The first electron miniband of a GaAs/AlGaAs superlattice with three layers in 12 nm

At zero in-plane momentum, an electron's envelope u(z) has H = −(d/dz) p (d/dz) + V, with p = (38.1/m) meV nm² for a relative mass m. These model layers repeat without end:

layer | material | d (nm) | V (meV) | m
1 | Al0.2Ga0.8As | 3.5 | 165 | 0.084
2 | GaAs | 7 | 0 | 0.067
3 | Al0.1Ga0.9As | 1.5 | 85 | 0.075

Enclose miniband 1 for all Bloch vectors, in meV.

All bounds are rounded outwards (lower ones down, upper ones up). Widths, gaps and percentages come from the printed bounds.

A free (Neumann) cut lets u jump, so it can only lower the levels. A hard (Dirichlet) one forces u = 0, and can only raise them. Neither leaves any dependence on the Bloch vector. Cutting all three interfaces leaves boxes with levels V + p(jπ/d)², from j = 0 if free and j = 1 if hard. Here p ≈ 453.57, 568.66, 508.00 and pπ²/d² ≈ 365.43, 114.54, 2228.3. Rounded outwards, the free levels start 0, 85 and the hard ones 115, 459.

Each level is certified by a count. A layer's solution with end values u and w gives ⟨H − E⟩ = a(u² + w²) − 2buw, where q = √(|E − V|/p), a = pq cot qd and b = pq/sin qd (hyperbolic if E < V). Adding these forms gives an exact Schur complement, a cyclic matrix in which neighbouring interfaces couple by −b (the last by +b if u is antiperiodic). So the levels below E number Σ ⌊qd/π⌋, over layers with E > V, plus that matrix's negative pivots (Wittrick–Williams).

By Floquet theory the bottom of miniband 1 is the first periodic level. At E = 36.1, with p and q unrounded in the later columns:

layer | E − V | q | qd | a | b
1 | −128.9 | 0.5331 | 1.866 | 253.66 | 76.68
2 | 36.1 | 0.2520 | 1.764 | −27.99 | 145.99
3 | −48.9 | 0.3103 | 0.465 | 362.77 | 326.74

From the interface before layer 1, the diagonal is 616.43, 225.67, 334.78 and the corner entry −326.74. These rounded entries have pivots 616, 216, 0.43, of the same signs as the exact ones, so the count is 0 + 0 = 0 and the bottom is above 36.1.

The top of miniband 1 is the first antiperiodic level. At E = 45.8:

layer | E − V | q | qd | a | b
1 | −119.2 | 0.5126 | 1.794 | 245.74 | 79.51
2 | 45.8 | 0.2838 | 1.987 | −71.25 | 176.41
3 | −39.2 | 0.2778 | 0.417 | 358.04 | 329.06

From the interface before layer 1, the diagonal is 603.78, 174.49, 286.79 and the corner entry 329.06. These rounded entries have pivots 604, 164, −0.52, of the same signs as the exact ones, so the count is 0 + 1 = 1 and the top is below 45.8.

Bisecting on the same count gives the levels for each choice of cut:

cut at | bottom ≥ | top ≤ | excess over the last row's width | time
every interface | 0 | 115 | 1093% | –
middle of layer 1 only | 35.70 | 46.23 | 9.2% | 48 ms on average
middle of layer 2 only | 35.3 | 126.2 | 843% | –
middle of layer 3 only | 25.0 | 57.1 | 233% | –
no cut | 36.13 | 45.77 | – | 30 ms

The free cut in layer 1 loses about 0.43 at the bottom. Adding γu² just after it and subtracting γu² just before it changes nothing in the uncut crystal, but makes the bound 36.02 at γ = 25, 36.13 at γ = 50 and 35.61 at γ = 100 meV nm. These γ are chosen from the uncut crystal's edge state, as about half, once and twice its p(du/dz)/u ≈ 49.9 there.

With no cut, the bottom is also at most 36.14 and the top at least 45.76, so the width lies in [9.62, 9.64]. Miniband 2 starts in [128.38, 128.39], so the gap above lies in [82.61, 82.63].